The critical coupling of a confined well in three dimensions

(a) A particle in three dimensions is kept in r < 1, with ∂ψ/∂n = −4ψ at r = 1. It has H = p² − λv, with ħ = 1 and v = r. Enclose the coupling λ₁ above which it has a negative level with angular momentum ℓ = 1.
(b) As in (a), with v = r³.
(c) As in (a), with v = r⁴.

Bounds are rounded outwards (lower ones down, upper ones up), and β is rounded up. Gaps and percentages come from the rounded numbers as printed.

(a) Writing ψ = rYf(r), with Y a spherical harmonic, makes f a radial function in 5 dimensions, with ∇²f = f″ + 4f′/r and weight r⁴. The wall sets f′(1) = −5f(1). Let G invert f ↦ −∇²f; here Grⁿ = ((n + 7)/5 − rⁿ⁺²)/((n + 2)(n + 5)). Then 1/λ₁ is the top eigenvalue of the positive Birman–Schwinger operator K = Gv. The trace of K is (Gv)(0) = 4/45, so λ₁ ≥ 45/4 = 11.25.

For f > 0 and g = Kf, −∇²g = vf, so Barta's inequality and the Rayleigh quotient of g give inf f/g ≤ λ₁ ≤ ∫vfg/∫vg². Integrals use ∫rⁿ = 1/(n + 5) with the weight.

With f = 1, vf = r and g = (1/90)h, where h = 8 − 5r³.
  (8 − 5r³)(f/g − 45/4) = 225r³/4 ≥ 0
  ∫vfh = 4/3 − 5/9 = 7/9
  ∫vh² = 32/3 − 80/9 + 25/12 = 139/36
So λ₁ ≥ 45/4 = 11.25 and λ₁ ≤ 90·(7/9)/(139/36) = 2520/139 < 18.130.

With f = 8 − 5r³, vf = 8r − 5r⁴ and g = (1/270)h, where h = 137 − 120r³ + 25r⁶.
  (137 − 120r³ + 25r⁶)(f/g − 394/25) = 22/25 + 2706r³/5 − 394r⁶ = r³(1 − r)(394 + 394r + 394r²) + 736r³/5 + 22/25 ≥ 0
  ∫vfh = 548/3 − 1645/9 + 200/3 − 25/3 = 524/9
  ∫vh² = 18769/6 − 10960/3 + 10625/6 − 400 + 625/18 = 15847/18
So λ₁ ≥ 394/25 = 15.76 and λ₁ ≤ 270·(524/9)/(15847/18) < 17.856.

By the trace, K's other eigenvalues are at most 4/45 − 15847/282960 ≤ 0.033 = β. This f has ∫vf² = 32/3 − 80/9 + 25/12 = 139/36, and Temple's inequality for K gives λ₁ ≥ (∫vfg − β∫vf²)/(∫vg² − β∫vfg) = (262/1215 − 0.033·(139/36))/(15847/1312200 − 0.033·(262/1215)) > 17.784.

So 17.784 ≤ λ₁ ≤ 17.856, a gap of 0.40% of λ₁ itself. Numerically (uncertified) λ₁ ≈ 17.8405. On the same scale the lower bounds 11.250, 11.250, 15.760 and 17.784 miss it by 37%, 37%, 12% and 0.32%, and the upper bounds 18.130 and 17.856 by 1.6% and 0.087%.

(b) The trace of K is (Gv)(0) = 1/20, so λ₁ ≥ 20.

With f = 1, vf = r³ and g = (1/40)h, where h = 2 − r⁵.
  (2 − r⁵)(f/g − 20) = 20r⁵ ≥ 0
  ∫vfh = 1/4 − 1/13 = 9/52
  ∫vh² = 1/2 − 4/13 + 1/18 = 29/117
So λ₁ ≥ 20 and λ₁ ≤ 40·(9/52)/(29/117) = 810/29 < 27.9311.

With f = 2 − r⁵, vf = 2r³ − r⁸ and g = (1/260)h, where h = 20 − 13r⁵ + 2r¹⁰.
  (4 − r⁵)(5 − 2r⁵)(f/g − 26) = 78r⁵ − 52r¹⁰ = r⁵(1 − r)(52 + 52r + 52r² + 52r³ + 52r⁴) + 26r⁵ ≥ 0
  ∫vfh = 5 − 46/13 + 17/18 − 2/23 = 12481/5382
  ∫vh² = 50 − 40 + 83/6 − 52/23 + 1/7 = 20977/966
So λ₁ ≥ 26 and λ₁ ≤ 260·(12481/5382)/(20977/966) < 27.7660.

By the trace, K's other eigenvalues are at most 1/20 − 62931/1747340 ≤ 0.014 = β. This f has ∫vf² = 1/2 − 4/13 + 1/18 = 29/117, and Temple's inequality for K gives λ₁ ≥ (∫vfg − β∫vf²)/(∫vg² − β∫vfg) = (12481/1399320 − 0.014·(29/117))/(20977/65301600 − 0.014·(12481/1399320)) > 27.7510.

So 27.7510 ≤ λ₁ ≤ 27.7660, a gap of 0.054% of λ₁ itself. Numerically (uncertified) λ₁ ≈ 27.76108. On the same scale the lower bounds 20.0000, 20.0000, 26.0000 and 27.7510 miss it by 28%, 28%, 6.3% and 0.036%, and the upper bounds 27.9311 and 27.7660 by 0.61% and 0.018%.

(c) The trace of K is (Gv)(0) = 11/270, so λ₁ ≥ 270/11 > 24.5454.

With f = 1, vf = r⁴ and g = (1/270)h, where h = 11 − 5r⁶.
  (11 − 5r⁶)(f/g − 49/2) = 1/2 + 245r⁶/2 ≥ 0
  ∫vfh = 11/9 − 1/3 = 8/9
  ∫vh² = 121/9 − 22/3 + 25/21 = 460/63
So λ₁ ≥ 49/2 = 24.5 and λ₁ ≤ 270·(8/9)/(460/63) = 756/23 < 32.8696.

With f = 11 − 5r⁶, vf = 11r⁴ − 5r¹⁰ and g = (1/540)h, where h = 191 − 110r⁶ + 15r¹².
  (191 − 110r⁶ + 15r¹²)(f/g − 31) = 19 + 710r⁶ − 465r¹² = r⁶(1 − r²)(465 + 465r² + 465r⁴) + 245r⁶ + 19 ≥ 0
  ∫vfh = 2101/9 − 433/3 + 715/21 − 25/9 = 2528/21
  ∫vh² = 36481/9 − 8404/3 + 17830/21 − 1100/9 + 75/11 = 1376128/693
So λ₁ ≥ 31 and λ₁ ≤ 540·(2528/21)/(1376128/693) < 32.7361.

By the trace, K's other eigenvalues are at most 11/270 − 10751/351945 ≤ 0.011 = β. This f has ∫vf² = 121/9 − 22/3 + 25/21 = 460/63, and Temple's inequality for K gives λ₁ ≥ (∫vfg − β∫vf²)/(∫vg² − β∫vfg) = (632/2835 − 0.011·(460/63))/(86008/12629925 − 0.011·(632/2835)) > 32.7263.

So 32.7263 ≤ λ₁ ≤ 32.7361, a gap of 0.030% of λ₁ itself. Numerically (uncertified) λ₁ ≈ 32.73294. On the same scale the lower bounds 24.5454, 24.5000, 31.0000 and 32.7263 miss it by 25%, 25%, 5.3% and 0.020%, and the upper bounds 32.8696 and 32.7361 by 0.42% and 0.0097%.